The best order of 5 unequal ions in a linear harmonic trap

5 classical particles move on the x axis: 1 of kind A (charge q = 1, trap energy 0.5x² + 0.1x), 3 of kind B (charge q = 1, trap energy 0.5x² − 0.1x) and 1 of kind C (charge q = 4, trap energy 2x² + 0.4x). A pair at distance r adds qq′/r. Find the order in the ground state, and enclose its energy E₀.

Bounds, including the cost of other orders, are rounded outwards (lower ones down, upper ones up), and the closest rival's energy down and its slack up. Percentages come from the printed bounds.

In a fixed order each pair energy is convex in x′ − x, so it lies above its tangent at trial positions, a constant force qq′/r². The particles then decouple. With G the net force on one from the others and the linear term, minimizing kx²/2 − Gx, where k = q, gives E ≥ E_trial − Σ (kx − G)²/(2k) for that whole order. Take ACBBB at −2.13, −0.62, 0.66, 1.44, 2.31. For each later particle, a row gives the distance, the pair energy and the force on that particle.
A₁ | 1.51, 2.64901, 1.7543 | 2.79, 0.35842, 0.1285 | 3.57, 0.28011, 0.0785 | 4.44, 0.22523, 0.0507
C₂ | 1.28, 3.125, 2.4414 | 2.06, 1.94175, 0.9426 | 2.93, 1.36519, 0.4659
B₃ | 0.78, 1.28205, 1.6437 | 1.65, 0.60606, 0.3673
B₄ | 0.87, 1.14943, 1.3212
particle | G | kx | slack
A₁ | −2.112 | −2.13 | 0.00016
C₂ | −2.4956 | −2.48 | 3.0×10⁻⁵
B₃ | 0.6589 | 0.66 | 6.1×10⁻⁷
B₄ | 1.4436 | 1.44 | 6.5×10⁻⁶
B₅ | 2.3051 | 2.31 | 1.2×10⁻⁵
The rows' pair energies sum to 3.51277 + 6.43194 + 1.88811 + 1.14943, and the trap adds 6.05790. The minimum for ACBBB is therefore in [19.0399, 19.0402].

trial for ACBBB | lower | upper | gap/E₀
equal spacing 1.1 from −1.9, matched to the equilibrium | 14.7 | 19.9 | 27%
equilibrium rounded to 0.1 | 18.74 | 19.07 | 1.7%
equilibrium rounded to 0.01 | 19.03992 | 19.04014 | 0.0012%
equilibrium rounded to 0.001 | 19.040067 | 19.040092 | 0.00013%

The closest rival, ABCBB, taken at −2.2, −1.3, 0, 1.3, 2.2, has the unbalanced forces −0.094, 0.038, −0.4, 0.162, 0.094, so it can't go below its energy less its slack, 19.285 − 0.043 = 19.242. Certifying all 20 orders at their equilibria, in interval arithmetic, took 0.04 s. The table has the lowest 14 and the highest two.
rank | order | spacings | E, at least
1 | ACBBB | 1.50, 1.28, 0.78, 0.87 | 19.040088
2 | ABCBB | 0.92, 1.29, 1.35, 0.91 | 19.274
3 | BACBB | 0.87, 1.30, 1.35, 0.91 | 19.452
4 | BCABB | 1.45, 1.25, 0.79, 0.87 | 19.588
5 | CABBB | 1.24, 0.74, 0.75, 0.85 | 19.654
6 | BCBAB | 1.45, 1.26, 0.76, 0.88 | 19.743
7 | CBABB | 1.25, 0.71, 0.75, 0.85 | 19.799
8 | BCBBA | 1.45, 1.27, 0.77, 0.84 | 19.915
9 | ABBCB | 0.88, 0.76, 1.21, 1.53 | 19.923
10 | CBBAB | 1.25, 0.72, 0.72, 0.86 | 19.947
11 | BBCAB | 0.88, 1.27, 1.32, 0.92 | 19.976
12 | BABCB | 0.83, 0.77, 1.21, 1.53 | 20.09
13 | CBBBA | 1.25, 0.72, 0.73, 0.82 | 20.11
14 | BBCBA | 0.88, 1.27, 1.33, 0.88 | 20.15
19 | BBABC | 0.83, 0.71, 0.71, 1.19 | 21.35
20 | BBBAC | 0.83, 0.72, 0.69, 1.20 | 21.49
The first equilibrium's energy is at most 19.040089. So 19.040088 ≤ E₀ ≤ 19.040089, and the ground state is ACBBB. Any other order costs at least 0.23 more, about 1.2% of E₀.